Density-matrix conditions for a 10-site piece of the triangular lattice in the Hubbard model

The sites, with one orbital each, lie on a triangular grid:

   1
 2   3   4       5
       6   7   8   9
        10

The 14 nearest-neighbour bonds are 1–2–3–4, 6–7–8–9, 1–3, 3–6, 4–6, 4–7, 5–8, 5–9, 6–10 and 7–10. The Hamiltonian is H = −t Σ hᵢⱼ + U Σ nᵢ↑nᵢ↓, where hᵢⱼ = Σσ (c†ᵢσ cⱼσ + h.c.) hops along a bond. Here t = −1 and U = 3, so energies are in units of |t|.

We bound E₀, the lowest energy of this finite lattice model with nine electrons and any spin, by minimizing ⟨H⟩ under conditions that every two-electron density matrix obeys. The dual solutions are verified in interval arithmetic.

Bounds are rounded outwards (lower ones down, upper ones up). Gaps, gains and their percentages come from the printed numbers.

The one-electron levels are −2.057, −1.616, −1.214, −1 (twice), −0.323, 0.201, 1.683, 2.150 and 3.176, so nine free electrons leave an open shell, with three in the two orbitals at −1. The best determinant found gives E₀ ≤ −7.256 and a Lanczos vector of spin 1/2 over 52,920 determinants gives E₀ ≤ −8.251, a correlation energy of 0.995.

Averaged over spin rotations and the four permutations of the sites that preserve H, the one- and two-electron density matrices have 1331 distinct entries, which fix ⟨H⟩ and are tied by ⟨Σnᵢ⟩ = 9 and ⟨c†c(Σnᵢ − 9)⟩ = 0. Condition D asks for ⟨A†A⟩ ≥ 0 for every combination A of products cc, which gives blocks of 55 singlet and 45 triplet pairs. Alone, it lets all 36 electron pairs take the ground state of two electrons with the one-body terms divided by 8. That energy is at least −0.4508 for a singlet and −0.4591 for a triplet, so E₀ ≥ 36×(−0.4591) = −16.5276. This puts 4.50 electrons in one orbital.

Q does the same for c†c†, and G for c†c less a constant, with 100 charge and 100 spin operators. T1 and T2 ask for ⟨A†A + AA†⟩ ≥ 0 with A made of ccc or of c†cc, in which three-electron terms cancel; T2 has 1000 spin-½ and 450 spin-3/2 operators. Symmetry splits the blocks further.

conditions | largest block | seconds | E₀ ≥ | gap/correlation energy
DQ | 38 | 1.5 | −10.275 | 203%
DG | 66 | 2.4 | −8.944 | 70%
DQG | 66 | 2.5 | −8.795 | 55%
DQG + T1 | 184 | 8.1 | −8.586 | 34%
DQG + T2 terms within a bond | 74 | 2.4 | −8.794 | 55%
DQG + T2 terms on any two sites | 182 | 4.5 | −8.705 | 46%
DQG + T1 + T2 | 560 | 130 | −8.392 | 14%
DQG at Sᶻ = ½, without the spin average | 131 | 28 | −8.726 | 48%

The optima found violate the missing conditions by these lowest eigenvalues, for A with a unit vector of coefficients over distinct products of spin orbitals.

optimum | Q (singlet, triplet) | G (charge, spin) | T1 (spin ½, 3/2) | T2 (spin ½, 3/2)
D | −3.5, −1.2 | −16, −3.8 | −3.5, −1.2 | −16, −3.8
DQ | imposed | −0.35, −0.37 | −0.12, −0.076 | −0.49, −0.42
DG | −0.13, −0.0088 | imposed | −0.16, −0.023 | −0.16, −0.053
DQG | imposed | imposed | −0.042, −0.036 | −0.068, −0.041
DQG + T1 | imposed | imposed | imposed | −0.032, −0.027

A most violated T2 operator at the DQG optimum has 1%, 63% and 36% of its weight on one, two and three sites. Of the 0.403 that T1 and T2 gain together, T1 alone brings 52% and T2 within bonds 0.2%. Taking one block out of DQG lowers its unrounded bound by 0.309 for G's spin block, 0.255 for D's singlets, 0.146 for Q's singlets, 0.044 for G's charge block and 0.028 for D's triplets, and by under 0.001 for Q's triplets. Some of the uncertified optimal moments compare with the symmetry-averaged trial state's as follows.

moment | DQ | DQG | all five | trial state
⟨n₁⟩ | 0.919 | 0.899 | 0.889 | 0.768
⟨n₃⟩ | 0.951 | 0.969 | 0.964 | 0.987
⟨n₄⟩ | 0.853 | 0.865 | 0.839 | 0.820
⟨n₅⟩ | 0.926 | 0.908 | 0.945 | 1.058
⟨n₆⟩ | 0.929 | 0.953 | 0.953 | 0.956
⟨n₁↑n₁↓⟩ | 0.031 | 0.060 | 0.072 | 0.023
⟨n₃↑n₃↓⟩ | 0.067 | 0.132 | 0.153 | 0.182
⟨n₄↑n₄↓⟩ | 0.028 | 0.063 | 0.071 | 0.078
⟨n₅↑n₅↓⟩ | 0.032 | 0.059 | 0.095 | 0.151
⟨n₆↑n₆↓⟩ | 0.057 | 0.112 | 0.133 | 0.151
⟨h₁₂⟩ | −1.051 | −0.888 | −0.863 | −0.463
⟨h₁₃⟩ | −0.701 | −0.759 | −0.772 | −0.918
⟨h₃₄⟩ | −0.978 | −0.908 | −0.926 | −0.951
⟨h₃₆⟩ | −0.800 | −0.810 | −0.811 | −0.708
⟨h₄₆⟩ | −0.561 | −0.582 | −0.580 | −0.675
⟨S₁·S₂⟩ | −0.524 | −0.176 | −0.126 | 0.116
⟨S₁·S₃⟩ | −0.219 | −0.114 | −0.102 | −0.139
⟨S₃·S₄⟩ | −0.356 | −0.147 | −0.145 | −0.134
⟨S₃·S₆⟩ | −0.231 | −0.122 | −0.114 | −0.065
natural occupation 4 | 1.481 | 1.367 | 1.488 | 1.807
natural occupation 5 | 1.445 | 1.343 | 1.321 | 1.000
natural occupation 6 | 0.163 | 0.373 | 0.331 | 0.254

As the electron number N varies, the first three rungs give these lower bounds.

N | best determinant | trial spin | E₀ ≤ | DQ | DG | DQG | last gap/correlation energy
5 | −7.019 | 1/2 | −7.182 | −7.634 | −7.329 | −7.286 | 64%
6 | −7.799 | 1 | −8.093 | −8.656 | −8.275 | −8.229 | 46%
7 | −8.112 | 3/2 | −8.635 | −9.537 | −8.913 | −8.853 | 42%
8 | −7.937 | 0 | −8.688 | −10.089 | −9.153 | −9.052 | 48%
9 | −7.256 | 1/2 | −8.251 | −10.275 | −8.944 | −8.795 | 55%
10 | −6.398 | 0 | −7.658 | −9.808 | −8.190 | −8.073 | 33%
11 | −5.209 | 1/2 | −6.336 | −8.504 | −6.965 | −6.818 | 43%